A Delsarte–Yudin test of the axes through an eigenspace embedding of the Taylor graph of Conway's group Co3 as a ground state of −r on ℝP²²

N = 276 undirected axes in ℝ²³ act as classical particles. Two at an angle θ have the distance r = sin θ. The energy E sums −r over all 37950 pairs, and E₀ is its minimum. The candidate is the axes through the vertices of the Taylor graph of Conway's group Co3, which is distance-regular with intersection array {275, 112, 1; 1, 112, 275}, projected on the eigenspace 55 of its adjacency matrix and normalized.

Bounds are rounded outwards (lower ones down, upper ones up).

A vertex has 275, 275, 1 others at graph distances 1, 2, 3. The eigenvalue equation for the inner products t_i at distance i reads 275t₁ = 55, 1 + 162t₁ + 112t₂ = 55t₁, 112t₁ + 162t₂ + t₃ = 55t₂, so they are 1/5, −1/5, −1. Their squares sum to 24 over all vertices, which confirms the dimension 552/24 = 23. Opposite points share an axis, so the counts at ± each inner product are added and halved.

With t = cos²θ, a pair has f(t) = −(1 − t)^(1/2). The zonal polynomials of ℝP²² are P₁ = (23t − 1)/22, P₂ = (225t² − 50t + 1)/176, P₃ = (8091t³ − 3915t² + 405t − 5)/4576, … Decimals are calculated from unrounded values, and then rounded.
t | partners n | f | P₁ | P₂ | P₃
1/25 | 275 | −0.9797958971 | −1/275 | −1/275 | 2663/2234375
So E/N = ½ Σ n f = −134.7219359. The candidate's structure factors S_k = 1 + Σ n P_k are S₁ = 0, S₂ = 0, S₃ = 10788/8125, so it's a 2-design. Any configuration's S_k are sums of squares, and for h = Σ c_k P_k,
2E/N = 276c₀ − h(1) + Σ n (f − h) + Σ_(k≥1) c_k S_k.
A bound needs h ≤ f and c₁, c₂, … ≥ 0.

Equality needs h to touch f at the candidate's value of t, tangentially. That takes degree 1, which the design's strength covers. At t = 1/25, f = −0.9797958971 and f′ = 0.5103103631, so the tangent is h = −0.9780209045 + 0.488122956 P₁. The slack f − h = (t − 1/25)² f⁽²⁾(ξ)/2 is nonnegative, like every derivative of f.

Hence E₀/N ≥ (276c₀ − h(1))/2 ≈ (276 × (−0.9780209045) − (−0.489897949))/2. Both slack sums vanish exactly on the candidate, so it is a ground state, and −134.721936 ≤ E₀/N ≤ −134.721935. Newton's products have no negative coefficient on P₁, P₂, …, so the proof works for every f with nonnegative derivatives: the candidate is universally optimal in Cohn and Kumar's sense.